Rydberg blockade on a king's graph with vacancies (12 atoms), at detuning Δ = 3

12 atoms sit on a square grid of spacing 1 (dots are empty):
  1  .  2  3
  4  .  5  .
  6  7  8  9
 10 11  . 12
A radius of 1.6 blockades 20 pairs: 1–4, 2–3, 2–5, 3–5, 4–6, 4–7, 5–7, 5–8, 5–9, 6–7, 6–10, 6–11, 7–8, 7–10, 7–11, 8–9, 8–11, 8–12, 9–12, 10–11. No such pair may be doubly excited. In units of half the Rabi frequency, H = −Σ σˣᵢ − Δk on the allowed configurations, where k counts excited atoms and Δ = 3. Bound the lowest energy E₀.

Bounds, including those on Hψ/ψ, ⟨k⟩ and the cliques' levels, are rounded outwards (lower ones down, upper ones up). Widths come from the printed bounds.

Keeping the blockade only inside the cliques {1,4}, {2,3,5}, {6,7,10,11}, {8,9,12} enlarges the space, which can only lower the energy. Each clique is then a superatom whose drive grows as √size, with lowest level −(3 + √(9 + 4×4))/2 = −4, −(3 + √(9 + 4×3))/2 > −3.792 and −(3 + √(9 + 4×2))/2 > −3.562, so E₀ ≥ −4 − 2×3.792 − 3.562 = −15.146.

Off-diagonal elements are ≤ 0, so E₀ ≥ min Hψ/ψ for any ψ > 0 (Barta). The N(k) configurations with k excitations leave at most F(k) atoms free to be excited. Take ψ = 1ᵏ. Then Hψ/ψ (last column) is lowest for an excited set that leaves the most free:
k | N | such a set | its free atoms | F | −k − 3k − F ≥
0 | 1 | {} | {1…12} | 12 | −12
1 | 12 | {1} | {2,3,5…12} | 10 | −14
2 | 46 | {1,2} | {6…12} | 7 | −15
3 | 69 | {1,2,9} | {6,7,10,11} | 4 | −16
4 | 35 | {1,2,6,8} | {} | 0 | −16
So this ψ gives E₀ ≥ −16.00. From above, ψ = 1.6ᵏ weights the rows by N×2.56ᵏ ≈ 1, 30.7, 301, 1158, 1503. The unrounded weights give ⟨k⟩ ≥ 3.379, so E₀ ≤ −(3 + 2/1.6)⟨k⟩ ≤ −14.36.

Now let ψ be any function of k. Barta gives E₀ ≥ −15.8 if every ratio r(k) = ψ(k+1)/ψ(k) has F(k)r(k) ≤ 15.8 − 3k − k/r(k−1). Rounding each down:
  r(0) = 15.8/12 → 1.316
  r(1) = (15.8 − 3 − 1/1.316)/10 → 1.204
  r(2) = (15.8 − 6 − 2/1.204)/7 → 1.162
  r(3) = (15.8 − 9 − 3/1.162)/4 → 1.054
and finally 15.8 − 12 − 4/1.054 ≈ 0.0049 ≥ 0. This is a tridiagonal eigenproblem with squared off-diagonals (k+1)F(k) = 12, 20, 21, 16. Rayleigh's upper bound replaces F(k) by its mean (k+1)N(k+1)/N(k), giving 12, 2²×46/12 ≈ 15.3, 3²×69/46 ≈ 13.5, 4²×35/69 ≈ 8.12.

Or each excited atom brings its own factor:
atoms | neighbours | factor | true occupation ≈
1 | 1: {4} | 1.82 | 0.73
2, 3 | 2: {3,5} | 1.26 | 0.39
12 | 12: {8,9} | 1.26 | 0.48
4 | 4: {1,6,7} | 1.73 | 0.15
9 | 9: {5,8,12} | 1.26 | 0.28
10 | 10: {6,7,11} | 1.02 | 0.34
6 | 6: {4,7,10,11} | 0.99 | 0.17
11 | 11: {6,7,8,10} | 1.02 | 0.21
5 | 5: {2,3,7,8,9} | 1.26 | 0.07
8 | 8: {5,7,9,11,12} | 1.26 | 0.08
7 | 7: {4,5,6,8,10,11} | 0.99 | 0.09
Of the 163 configurations, none is worse than the first of these three:
  {2,12} excited, {1,4,6,7,10,11} free: −6 − 2/1.26 − 1.82 − 1.73 − 2×0.99 − 2×1.02 ≥ −15.158
  {2,9} excited, {1,4,6,7,10,11} free: −6 − 2/1.26 − 1.82 − 1.73 − 2×0.99 − 2×1.02 ≥ −15.158
  {1,2,12} excited, {6,7,10,11} free: −9 − 1/1.82 − 2/1.26 − 2×0.99 − 2×1.02 ≥ −15.157
So E₀ ≥ −15.158, against −16.00 with one factor.

Barta's and Rayleigh's bounds, each optimized separately, with parameters counted after symmetry and widths relative to the 2.6726 that driving provably gains below −12:
  ψ(k), from the two tridiagonal eigenvalues (4 parameters): [−15.7963, −14.3724], 53%
  a factor per excited atom (11 parameters): [−15.1438, −14.6268], 19%
  × a function of k (14 parameters): [−15.1267, −14.6278], 19%
  × a factor per free atom (21 parameters): [−14.7808, −14.6704], 4.1%
  × pair factors at distance 2 in the blockade graph (36 parameters): [−14.7452, −14.6709], 2.8%
  eigenvector (all 163 configurations): [−14.6727, −14.6726]

Eigenvectors also give E₀ ≥ −13.8361 at Δ = 2.75 and −15.5249 at 3.25. By concavity in Δ, the ground state's ⟨k⟩ lies between 4(14.6726 − 13.8361) = 3.346 and 4(15.5249 − 14.6726) = 3.4092. So a measurement finds one of the 35 maximum independent sets with probability ≥ ⟨k⟩ − 3 ≥ 0.346 (numerically 0.51).